Sum-rule bounds on the polarizability of LiCN

LiCN is linear, in the order Li–C–N along z. It has Li–C = 1.91 Å and C–N = 1.17 Å. Ĥ is the Coulomb Hamiltonian of 8 electrons (8 more are frozen) in 8 orbitals: 5σ² 6σ² 1π⁴ of Hartree–Fock (RHF) in aug-cc-pVDZ, and the 4 virtual combinations spanning their coupled response to an electric field along x. Its rounded integrals define a finite-basis problem, not the continuum one. Energies are in Eh, with totals counted from E(RHF) = −99.789 Eh. The Fock levels are 5σ −0.561 (53% on N), 6σ −0.443, 1π −0.396 (55% on N), v₁ 0.147, v₂ 0.247, v₃ 0.345 and v₄ 0.431. Percentages are uncertified weights of orbitals on atoms and, below, of vectors in excitations i → a of the RHF determinant (only the largest are listed).

ψ is the lowest of 480 ¹A₁ states (in C₂v). An excited state n, at ω above it, has strength s = |⟨n|X|ψ⟩|², where X sums the electrons' coordinates. Bound α_xx = 2Σs/ω in atomic units, from the sums m_k = Σsωᵏ, which are expectation values in ψ, and a sharp floor under ω. Bounds are rounded outwards. Widths are taken from the printed bounds; other table entries, intermediate steps and diagnostics use unrounded values.

X takes ψ into 444 excited ¹B₁ states, as 36% 1π → v₂, 19% 1π → v₄ and 16% 5σ → v₁. The lowest (95% 6σ → v₁) has ω ≥ Δ = 0.323. Both ψ and Δ come from an untimed diagonalization, and are then verified. The sums are m₀ = 4.80820, m₁ = 2.44172, m₂ = 1.30976 and m₃ = 0.747730. Putting every ω at Δ gives Unsöld's α_xx ≤ 2m₀/Δ = 9.6164/0.323 ≈ 29.8. The mean is a₁ = m₁/m₀ = 0.50782, so by convexity α_xx ≥ 9.6164/0.50782 ≈ 18.9. With the variance b₁² = m₂/m₀ − a₁² ≈ 0.01452, the worst case is a 2×2 matrix with elements a₁, b₁ and a* that has one level at Δ. That needs a* = 0.323 + 0.01452/(0.50782 − 0.323) ≈ 0.402, so α_xx ≤ 9.6164/(0.50782 − 0.01452/0.4015) ≈ 20.4. From m₃ the true element is a₂ ≈ 0.6756, and 9.6164/(0.50782 − 0.01452/0.6756) ≈ 19.77 is a lower bound again. In general the sums through m_2k fix k Lanczos steps, and α_xx = 2m₀/(a₁ − b₁²/(a₂ − b₂²/…)). As the derivatives of 1/ω alternate in sign, this is too low when cut off after a_k (Gauss), and too high when closed by the a* that puts a pole at Δ (Radau):
k | a_k | b_k | a* | α_xx ≥ | ≤ | width/middle
1 | 0.5078 | 0.1205 | 0.4015 | 18.9 | 20.4 | 7.6%
2 | 0.6756 | 0.3146 | 0.6841 | 19.77 | 20.02 | 1.3%
3 | 1.230 | 0.5902 | 0.9606 | 19.891 | 19.953 | 0.31%
4 | 1.733 | 0.6754 | 0.9133 | 19.919 | 19.935 | 0.080%
5 | 2.040 | 1.059 | 1.318 | 19.9242 | 19.9293 | 0.026%

The 5 steps take 1 ms. At k = 2, Gauss puts the rounded strengths 3.778 at 0.445 and 1.030 at 0.739, and Radau 0.936 at 0.323, 3.733 at 0.535 and 0.139 at 1.009. The uncertified spectrum's main lines are 0.911 at 0.391 (88% 1π → v₂), 1.07 at 0.445 (83% 5σ → v₁) and 1.22 at 0.569 (84% 1π → v₄). Radau's pole at Δ gives 29% of its bound, and the real level 9.9% of α_xx. The upper side has 36% of the unrounded slack. The oscillator strengths sum to 2m₁ = 4.88, against 8 active electrons.

For comparison, coupled Hartree–Fock with all electrons and all of aug-cc-pVDZ gives α_xx = 19.1 (uncertified). At a frequency ν < 0.323, 2/ω becomes 1/(ω − ν) + 1/(ω + ν). At k = 5, the ν² coefficient of α_xx lies in [98.22, 98.90], and α_xx(ν) in:
ν | k = 1 | k = 2 | k = 5
0.097 | [19.6, 21.6] | [20.66, 21.07] | [20.901, 20.916]
0.19 | [22.0, 26.5] | [23.7, 25.1] | [24.42, 24.53]
0.29 | [28.1, 61.1] | [32.8, 50.0] | [37.1, 41.5]

Changing Li–C from 1.91 Å, with new orbitals:
Li–C | Δ | m₀ | a₁ | b₁ | α_xx at k = 1 | at k = 5
1.70 Å | 0.327 | 4.759 | 0.5110 | 0.117 | [18.6, 20.0] | [19.4988, 19.5031]
2.20 Å | 0.313 | 4.873 | 0.5020 | 0.128 | [19.4, 21.2] | [20.6402, 20.6472]
2.60 Å | 0.295 | 4.950 | 0.4932 | 0.140 | [20.0, 22.4] | [21.731, 21.743]
3.10 Å | 0.276 | 5.009 | 0.4839 | 0.152 | [20.7, 23.7] | [22.921, 22.938]

So α_xx rises at each step from 1.70 Å to 3.10 Å.